Positive kernels for the spin-1 chain with Ising couplings 4/(r + 1)², short-range XX bonds and single-ion anisotropy

Each site n ∈ ℤ has a spin Sₙ of length 1 (ħ = 1), and

H = Σₙ Σᵣ J(r) SᶻₙSᶻₙ₊ᵣ + Σₙ [0.25 (SˣₙSˣₙ₊₁ + SʸₙSʸₙ₊₁) − 0.5 (Sᶻₙ)²],

with J(r) = 4/(r + 1)² for every r ≥ 1. Bound the ground-state energy per site, e, with no cut-off on the range.

Bounds are rounded outwards (lower ones down, upper ones up), and each term of a lower bound is rounded down. Gaps and percentages come from the printed numbers.

For a block of ℓ adjacent spins with total spin T, let Q(ℓ) = (Tᶻ)² ≥ 0. Summed over positions, it holds each pair at distance r < ℓ with weight 2(ℓ − r), and each (Sᶻₙ)² with weight ℓ. Since J = 1, 4/9, 1/4, 4/25, 1/9, 4/49, … is convex, the numbers a(ℓ) = [J(ℓ − 1) − 2J(ℓ) + J(ℓ + 1)]/2 are positive: a(4) = 37/1800, a(5) ≈ 0.00971, a(6) ≈ 0.00517, a(7) ≈ 0.00301, …. Per site, the sum of a(ℓ)Q(ℓ) over ℓ ≥ 4 is ½G(0) (Sᶻₙ)² + Σᵣ G(r) SᶻₙSᶻₙ₊ᵣ, where G equals J for r ≥ 3 and continues inwards along a straight line, G(2) = 17/50, G(1) = 43/100 and G(0) = 13/25. G is called a positive kernel because this operator is nonnegative.

Taking that operator out of H leaves J − G = 57/100 at r = 1 and 47/450 at r = 2, the short-range terms, and the self-energy −(13/50) (Sᶻₙ)². This is the sum of the translates of

K = (57/200) (Sᶻ₁Sᶻ₂ + Sᶻ₂Sᶻ₃) + (47/450) Sᶻ₁Sᶻ₃ + (1/8) (Sˣ₁Sˣ₂ + Sʸ₁Sʸ₂ + Sˣ₂Sˣ₃ + Sʸ₂Sʸ₃) − (19/75) [(Sᶻ₁)² + (Sᶻ₂)² + (Sᶻ₃)²],

and so at least K's lowest level per site. The sectors of K begin at −0.950 for total Sᶻ = 0 (7 states), −1.2590 for ±1 (6), −0.510 for ±2 (3) and −77/900 ≈ −0.086 for ±3 (1). So e ≥ −1.259.

A matrix-product state of bond dimension 24, with blocks of over 49 spins bounded piecewise by Cauchy–Schwarz, gives e ≤ −1.23216. It has ⟨Q(4)⟩ = 0.02, ⟨Q(5)⟩ = 0.98, ⟨Q(6)⟩ = 0.02, ⟨Q(7)⟩ = 0.98 and ⟨Q(12)⟩ = 0.02. Its Σ a(ℓ)⟨Q(ℓ)⟩ over 4 ≤ ℓ ≤ 49 is 0.0157, which is 58% of the gap from −1.23216 down to −1.259.

Using only blocks with ℓ ≥ 6 gives G(0), …, G(4) ≈ 0.258503, 0.2290, 0.1995, 0.1701, 0.1406, so J − G ≈ 0.7710, 0.2449, 0.0799, 0.0194. Sharing each remaining term unevenly among its copies on five spins gives

K = 0.17 Sᶻ₁Sᶻ₂ + 0.2155 Sᶻ₂Sᶻ₃ + 0.2155 Sᶻ₃Sᶻ₄ + 0.17 Sᶻ₄Sᶻ₅ + 0.18 Sᶻ₁Sᶻ₃ − 0.1151 Sᶻ₂Sᶻ₄ + 0.18 Sᶻ₃Sᶻ₅ + 0.03995 Sᶻ₁Sᶻ₄ + 0.03995 Sᶻ₂Sᶻ₅ + 0.0194 Sᶻ₁Sᶻ₅ + 0.06 (Sˣ₁Sˣ₂ + Sʸ₁Sʸ₂) + 0.065 (Sˣ₂Sˣ₃ + Sʸ₂Sʸ₃) + 0.065 (Sˣ₃Sˣ₄ + Sʸ₃Sʸ₄) + 0.06 (Sˣ₄Sˣ₅ + Sʸ₄Sʸ₅) − 0.26 (Sᶻ₂)² − 0.1093 (Sᶻ₃)² − 0.26 (Sᶻ₄)².

The lowest sectors of K begin at −1.231 for total Sᶻ = 0, −1.2387 for ±1, −1.163 for ±2 and −1.104 for ±3. So e ≥ −1.2387 − 0.0002 (rounding of the couplings) = −1.2389.

Below, couplings that fit in a cluster are bounded by minimizing over density matrices with equal left and right marginals. The longer ones are each set to their least value, −J(r), or absorbed in a kernel that equals J at those distances. It is the straight line, or an optimized one that may hold any squares of weighted sums of 25 adjacent spins. A gap is the distance to −1.23216 as a fraction of that bound's depth below the infinite-temperature energy of −1/3.

spins | ΣJ beyond the cluster | bond by bond | gap | straight line | gap | optimized | gap | its time
3 | 1.1 | −2.226 | 111% | −1.252 | 2.2% | −1.2361 | 0.44% | 0.1 s
4 | 0.89 | −2.214 | 109% | −1.250 | 2.0% | −1.2347 | 0.28% | 0.2 s
5 | 0.73 | −1.896 | 74% | −1.2385 | 0.71% | −1.23285 | 0.077% | 0.4 s

Altogether −1.23285 ≤ e ≤ −1.23216. The lower bound comes from the table's optimized entry for five spins, by a separate certificate that is not printed. On five spins the optimized kernel leaves a gap of 0.00069, 962 times smaller than the 0.66384 from bounding far bonds one by one. The kernels there, and the uncertified means of SᶻₙSᶻₙ₊ᵣ, are:

r | J | straight-line G | optimized G | mean with the optimized G | in the trial state
0 | – | 0.26 | 0.23 | – | –
1 | 1.0 | 0.23 | 0.22 | −0.974 | −0.975
2 | 0.44 | 0.20 | 0.20 | 0.965 | 0.966
3 | 0.25 | 0.17 | 0.17 | −0.965 | −0.966
4 | 0.16 | 0.14 | 0.14 | 0.967 | 0.966